Kerr modes with pair creation on an open chain of four sites

The a are boson annihilation operators, with no limit on the numbers n = a†a. Enclose the lowest eigenvalue E₀ of
  (a) H = −4a₁†a₁ + 2a₂†a₂ + 2a₃†a₃ − 4a₄†a₄ + 2a₁†²a₁² + 3a₂†²a₂² + 3a₃†²a₃² + 2a₄†²a₄² − (4a₁a₂ + a₂a₃ + 8a₂² + 4a₃a₄ + 8a₃² + h.c.)
  (b) H = a₁†a₁ + a₂†a₂ + a₃†a₃ + a₄†a₄ + a₁†²a₁² + 2a₂†²a₂² + 2a₃†²a₃² + a₄†²a₄² − (2a₁a₂ + 4a₁² + a₂a₃ + 8a₂² + 2a₃a₄ + 8a₃² + 4a₄² + h.c.)
  (c) H = 4a₁†a₁ + 4a₂†a₂ + 4a₃†a₃ + 4a₄†a₄ + a₁†²a₁² + a₂†²a₂² + a₃†²a₃² + a₄†²a₄² − (4a₁a₂ + 4a₂a₃ + 6a₂² + 4a₃a₄ + 6a₃² + h.c.)
  (d) H = 2a₁†a₁ + 2a₂†a₂ − 2a₃†a₃ − 2a₄†a₄ + a₁†²a₁² + 2a₂†²a₂² + 2a₃†²a₃² + a₄†²a₄² − (2a₁a₂ + 2a₁² + 2a₂a₃ + 6a₂² + a₃a₄ + 2a₃² + 3a₄² + h.c.)

Bounds are rounded outwards (lower ones down, upper ones up). Percentages come from the rounded numbers as printed.

(a) With |A|² = A†A, put each term that changes the n's into a square:
  (1/3)|4a₁ − 3a₂†|² = 3 + (16/3)a₁†a₁ + 3a₂†a₂ − (4a₁a₂ + h.c.)
  (1/12)|4a₂ − 3a₃†|² = 3/4 + (4/3)a₂†a₂ + (3/4)a₃†a₃ − (a₂a₃ + h.c.)
  4|a₃ − a₄†|² = 4 + 4a₃†a₃ + 4a₄†a₄ − (4a₃a₄ + h.c.)
  (8/3)|−3 + a₂²|² = 24 + (8/3)a₂†²a₂² − (8a₂² + h.c.)
  (8/3)|−3 + a₃²|² = 24 + (8/3)a₃†²a₃² − (8a₃² + h.c.)
Since a†²a² = n(n − 1), what is left is −223/4 and a function of each whole number n:
  2n₁(n₁ − 1) − (28/3)n₁ ≥ −16, at n₁ = 3
  (1/3)n₂(n₂ − 1) − (7/3)n₂ ≥ −16/3, at n₂ = 4
  (1/3)n₃(n₃ − 1) − (11/4)n₃ ≥ −85/12, at n₃ = 5
  2n₄(n₄ − 1) − 8n₄ ≥ −12, at n₄ = 2
The squares are nonnegative, so adding all this gives E₀ ≥ −577/6 ≥ −96.1667.

For an upper bound, take coherent states with α = (1.4, 1.8, 1.8, 1.4), which replace each a and a† by its α. Then ⟨H⟩ = −4·1.96 + 2·3.24 + 2·3.24 − 4·1.96 + 2·3.8416 + 3·10.4976 + 3·10.4976 + 2·3.8416 − 8·2.52 − 2·3.24 − 16·3.24 − 8·2.52 − 16·3.24 = −74.848.

Hence −96.1667 ≤ E₀ ≤ −74.848, a gap of 28% of the trial energy's depth below the vacuum (at 0).

(b) Take
  2|a₁ − a₂†|² = 2 + 2a₁†a₁ + 2a₂†a₂ − (2a₁a₂ + h.c.)
  |a₂ − a₃†|² = 1 + a₂†a₂ + a₃†a₃ − (a₂a₃ + h.c.)
  2|a₃ − a₄†|² = 2 + 2a₃†a₃ + 2a₄†a₄ − (2a₃a₄ + h.c.)
  (2/9)|−9 + 2a₁²|² = 18 + (8/9)a₁†²a₁² − (4a₁² + h.c.)
  (4/9)|−9 + 2a₂²|² = 36 + (16/9)a₂†²a₂² − (8a₂² + h.c.)
  (4/9)|−9 + 2a₃²|² = 36 + (16/9)a₃†²a₃² − (8a₃² + h.c.)
  (2/9)|−9 + 2a₄²|² = 18 + (8/9)a₄†²a₄² − (4a₄² + h.c.)
What is left is −113 and
  (1/9)n₁(n₁ − 1) − n₁ ≥ −25/9, at n₁ = 5
  (2/9)n₂(n₂ − 1) − 2n₂ ≥ −50/9, at n₂ = 5
  (2/9)n₃(n₃ − 1) − 2n₃ ≥ −50/9, at n₃ = 5
  (1/9)n₄(n₄ − 1) − n₄ ≥ −25/9, at n₄ = 5
So E₀ ≥ −389/3 ≥ −129.6667.

For an upper bound, take coherent states with α = (2, 2, 2, 2). Then ⟨H⟩ = 4 + 4 + 4 + 4 + 16 + 2·16 + 2·16 + 16 − 4·4 − 8·4 − 2·4 − 16·4 − 4·4 − 16·4 − 8·4 = −120.

Hence −129.6667 ≤ E₀ ≤ −120, a gap of 8.1% of the trial energy's depth below the vacuum (at 0).

(c) Take
  2|2a₁ − a₂†|² = 2 + 8a₁†a₁ + 2a₂†a₂ − (4a₁a₂ + h.c.)
  4|a₂ − a₃†|² = 4 + 4a₂†a₂ + 4a₃†a₃ − (4a₂a₃ + h.c.)
  (4/15)|3a₃ − 5a₄†|² = 20/3 + (12/5)a₃†a₃ + (20/3)a₄†a₄ − (4a₃a₄ + h.c.)
  (6/7)|−7 + a₂²|² = 42 + (6/7)a₂†²a₂² − (6a₂² + h.c.)
  (6/7)|−7 + a₃²|² = 42 + (6/7)a₃†²a₃² − (6a₃² + h.c.)
What is left is −290/3 and
  n₁(n₁ − 1) − 4n₁ ≥ −6, at n₁ = 2
  (1/7)n₂(n₂ − 1) − 2n₂ ≥ −8, at n₂ = 7
  (1/7)n₃(n₃ − 1) − (12/5)n₃ ≥ −396/35, at n₃ = 9
  n₄(n₄ − 1) − (8/3)n₄ ≥ −10/3, at n₄ = 2
So E₀ ≥ −4386/35 ≥ −125.3143.

For an upper bound, take coherent states with α = (1.4, 2.6, 2.6, 1.4). Then ⟨H⟩ = 4·1.96 + 4·6.76 + 4·6.76 + 4·1.96 + 3.8416 + 45.6976 + 45.6976 + 3.8416 − 8·3.64 − 8·6.76 − 12·6.76 − 8·3.64 − 12·6.76 = −105.7216.

Hence −125.3143 ≤ E₀ ≤ −105.7216, a gap of 19% of the trial energy's depth below the vacuum (at 0).

(d) Take
  (1/6)|4a₁ − 3a₂†|² = 3/2 + (8/3)a₁†a₁ + (3/2)a₂†a₂ − (2a₁a₂ + h.c.)
  2|a₂ − a₃†|² = 2 + 2a₂†a₂ + 2a₃†a₃ − (2a₂a₃ + h.c.)
  (1/6)|3a₃ − 2a₄†|² = 2/3 + (3/2)a₃†a₃ + (2/3)a₄†a₄ − (a₃a₄ + h.c.)
  (1/5)|−5 + 2a₁²|² = 5 + (4/5)a₁†²a₁² − (2a₁² + h.c.)
  (3/7)|−7 + 2a₂²|² = 21 + (12/7)a₂†²a₂² − (6a₂² + h.c.)
  (1/5)|−5 + 2a₃²|² = 5 + (4/5)a₃†²a₃² − (2a₃² + h.c.)
  (1/6)|−9 + 2a₄²|² = 27/2 + (2/3)a₄†²a₄² − (3a₄² + h.c.)
What is left is −146/3 and
  (1/5)n₁(n₁ − 1) − (2/3)n₁ ≥ −14/15, at n₁ = 2
  (2/7)n₂(n₂ − 1) − (3/2)n₂ ≥ −39/14, at n₂ = 3
  (6/5)n₃(n₃ − 1) − (11/2)n₃ ≥ −93/10, at n₃ = 3
  (1/3)n₄(n₄ − 1) − (8/3)n₄ ≥ −20/3, at n₄ = 4
So E₀ ≥ −7177/105 ≥ −68.3524.

For an upper bound, take coherent states with α = (1.4, 1.8, 1.6, 2). Then ⟨H⟩ = 2·1.96 + 2·3.24 − 2·2.56 − 2·4 + 3.8416 + 2·10.4976 + 2·6.5536 + 16 − 4·2.52 − 4·1.96 − 4·2.88 − 12·3.24 − 2·3.2 − 4·2.56 − 6·4 = −57.736.

Hence −68.3524 ≤ E₀ ≤ −57.736, a gap of 18% of the trial energy's depth below the vacuum (at 0).